Casimir bounds for a Heisenberg magnet on a graph of nine sites and nine bonds

Site i has spin sᵢ and spin vector Sᵢ (ħ = 1). Enclose the lowest eigenvalue E₀ of
  (a) H = S₁·S₂ + S₂·S₃ + S₂·S₄ + S₃·S₅ + S₄·S₆ + S₅·S₇ + S₅·S₈ + S₆·S₈ + S₆·S₉, with all spins 1/2
  (b) H = 4S₁·S₂ + 4S₂·S₃ + 4S₂·S₄ + 3S₃·S₅ + 4S₄·S₆ + 4S₅·S₇ + 3S₅·S₈ + 4S₆·S₈ + 4S₆·S₉, with all spins 1/2
  (c) H = 2S₁·S₂ + 4S₂·S₃ + S₂·S₄ + S₃·S₅ + S₄·S₆ + 4S₅·S₇ + S₅·S₈ + 4S₆·S₈ + 2S₆·S₉, with all spins 1/2

Bounds are rounded outwards (lower ones down, upper ones up). Percentages come from the rounded numbers as printed.

(a) Giving each term its own lowest eigenvalue, E₀ ≥ −27/4. Larger blocks can do better, and the addition of angular momenta solves some of them.

If the spins of two groups of sites add up to p ≥ q, the scalar product of their spin vectors is at least −q(p + 1). Allowing stars (a site with some of its neighbours), write H as the sum of the left sides in
  S₂·(S₁ + S₃ + S₄) ≥ −(1/2)·(5/2) = −5/4
  S₅·(S₃ + S₇ + S₈) ≥ −5/4
  S₆·(S₄ + S₈ + S₉) ≥ −5/4
So E₀ ≥ −15/4 = −3.75.

For an upper bound, take the state with
  S₁ + S₃ (spin 1) and S₂ coupled to spin 1/2 up, with scalar product −1 and ⟨S₁ᶻ⟩ = ⟨S₃ᶻ⟩ = 1/3, ⟨S₂ᶻ⟩ = −1/6
  S₆ and S₄ + S₉ (spin 1) coupled to spin 1/2 up, with scalar product −1 and ⟨S₄ᶻ⟩ = ⟨S₉ᶻ⟩ = 1/3, ⟨S₆ᶻ⟩ = −1/6
  S₇ + S₈ (spin 1) and S₅ coupled to spin 1/2 up, with scalar product −1 and ⟨S₅ᶻ⟩ = −1/6, ⟨S₇ᶻ⟩ = ⟨S₈ᶻ⟩ = 1/3
In a group of sites at its largest spin p, Sᵢ acts as sᵢ/p times the group's spin, and an inner bond gives sᵢsⱼ. The moments follow from a rule: if spins p and q are coupled to total spin S with Sᶻ = S, the first has the mean z component [S(S+1) + p(p+1) − q(q+1)]/(2S + 2). A bond between separate factors of the state gives ⟨Sᵢᶻ⟩⟨Sⱼᶻ⟩. This gives ⟨H⟩ = −1/2 − 1/2 + (−1/6)·(1/3) + (1/3)·(−1/6) − 1/2 − 1/2 − 1/2 + (−1/6)·(1/3) − 1/2 = −19/6 ≤ −3.1666.

Hence −3.75 ≤ E₀ ≤ −3.1666, a gap of 18% of the trial energy's depth below the spectrum's mean (at 0). Numerically (uncertified) E₀ ≈ −3.6093, so the upper bound has 76% of the slack.

(b) Term by term, E₀ ≥ −51/2.

Allowing stars, write H as the sum of the left sides in
  S₅·S₇ ≥ −(1/2)·(3/2) = −3/4
  4S₂·(S₁ + S₃ + S₄) ≥ −4·(1/2)·(5/2) = −5
  3S₅·(S₃ + S₇ + S₈) ≥ −3·(1/2)·(5/2) = −15/4
  4S₆·(S₄ + S₈ + S₉) ≥ −5
The shared terms add up: 1 + 3 = 4 for S₅·S₇. So E₀ ≥ −29/2 = −14.5.

For an upper bound, take the state with
  S₁ + S₃ (spin 1) and S₂ coupled to spin 1/2 up, with scalar product −1 and ⟨S₁ᶻ⟩ = ⟨S₃ᶻ⟩ = 1/3, ⟨S₂ᶻ⟩ = −1/6
  S₄ + S₈ + S₉ (spin 3/2) and S₆ coupled to spin 1 up, with scalar product −5/4 and ⟨S₄ᶻ⟩ = ⟨S₈ᶻ⟩ = ⟨S₉ᶻ⟩ = 5/12, ⟨S₆ᶻ⟩ = −1/4
  the singlet S₅·S₇ = −3/4
This gives ⟨H⟩ = 4·(−1/2) + 4·(−1/2) + 4·(−1/6)·(5/12) + 4·(−5/12) + 4·(−3/4) + 4·(−5/12) + 4·(−5/12) = −221/18 ≤ −12.2777.

Hence −14.5 ≤ E₀ ≤ −12.2777, a gap of 18% of the trial energy's depth below the spectrum's mean (at 0). Numerically E₀ ≈ −13.7613, so the upper bound has 67% of the slack.

(c) Term by term, E₀ ≥ −15.

Allowing stars, write H as the sum of the left sides in
  2S₂·S₃ ≥ −2·(1/2)·(3/2) = −3/2
  3S₅·S₇ ≥ −3·(1/2)·(3/2) = −9/4
  2S₆·S₈ ≥ −3/2
  S₂·(S₁ + S₃) ≥ −(1/2)·2 = −1
  S₂·(S₁ + S₃ + S₄) ≥ −(1/2)·(5/2) = −5/4
  S₅·(S₃ + S₇ + S₈) ≥ −5/4
  S₆·(S₈ + S₉) ≥ −1
  S₆·(S₄ + S₈ + S₉) ≥ −5/4
Here 2 + 1 + 1 = 4 for S₂·S₃, S₆·S₈; 3 + 1 = 4 for S₅·S₇; 1 + 1 = 2 for S₁·S₂, S₆·S₉. So E₀ ≥ −11.

For an upper bound, take 2a − b + c, where a = (1,9)(2,3)(5,7)(6,8), b = (1,2)(3,9)(5,7)(6,8), c = (1,8)(2,3)(5,7)(6,9) are products of singlets (↑↓ − ↓↑)/√2, with the free spin up. Between two of them, Sᵢ·Sⱼ is −3/4 or 3/4 times the overlap if their bonds link i to j in an odd or even number of steps, and otherwise 0. So
  ⟨a|H|a⟩ = (3/4)(−4 − 4 − 4) = −9
  ⟨a|b⟩ = −1/2, ⟨a|H|b⟩ = (−3/8)(−2 − 4 − 4 − 4) = 21/4
  ⟨a|c⟩ = 1/2, ⟨a|H|c⟩ = (3/8)(−4 − 4 − 4 − 2) = −21/4
  ⟨b|H|b⟩ = (3/4)(−2 − 4 − 4) = −15/2
  ⟨b|c⟩ = −1/4, ⟨b|H|c⟩ = (−3/16)(−2 − 4 − 4 − 4 − 2) = 3
  ⟨c|H|c⟩ = (3/4)(−4 − 4 − 2) = −15/2
and ⟨H⟩ = [4·(−9) − 4·(21/4) + 4·(−21/4) − 15/2 − 2·3 − 15/2]/[4 − 4·(−1/2) + 4·(1/2) + 1 − 2·(−1/4) + 1] = −66/7 ≤ −9.4285.

Hence −11 ≤ E₀ ≤ −9.4285, a gap of 17% of the trial energy's depth below the spectrum's mean (at 0). Numerically E₀ ≈ −9.7467, so the lower bound has 80% of the slack.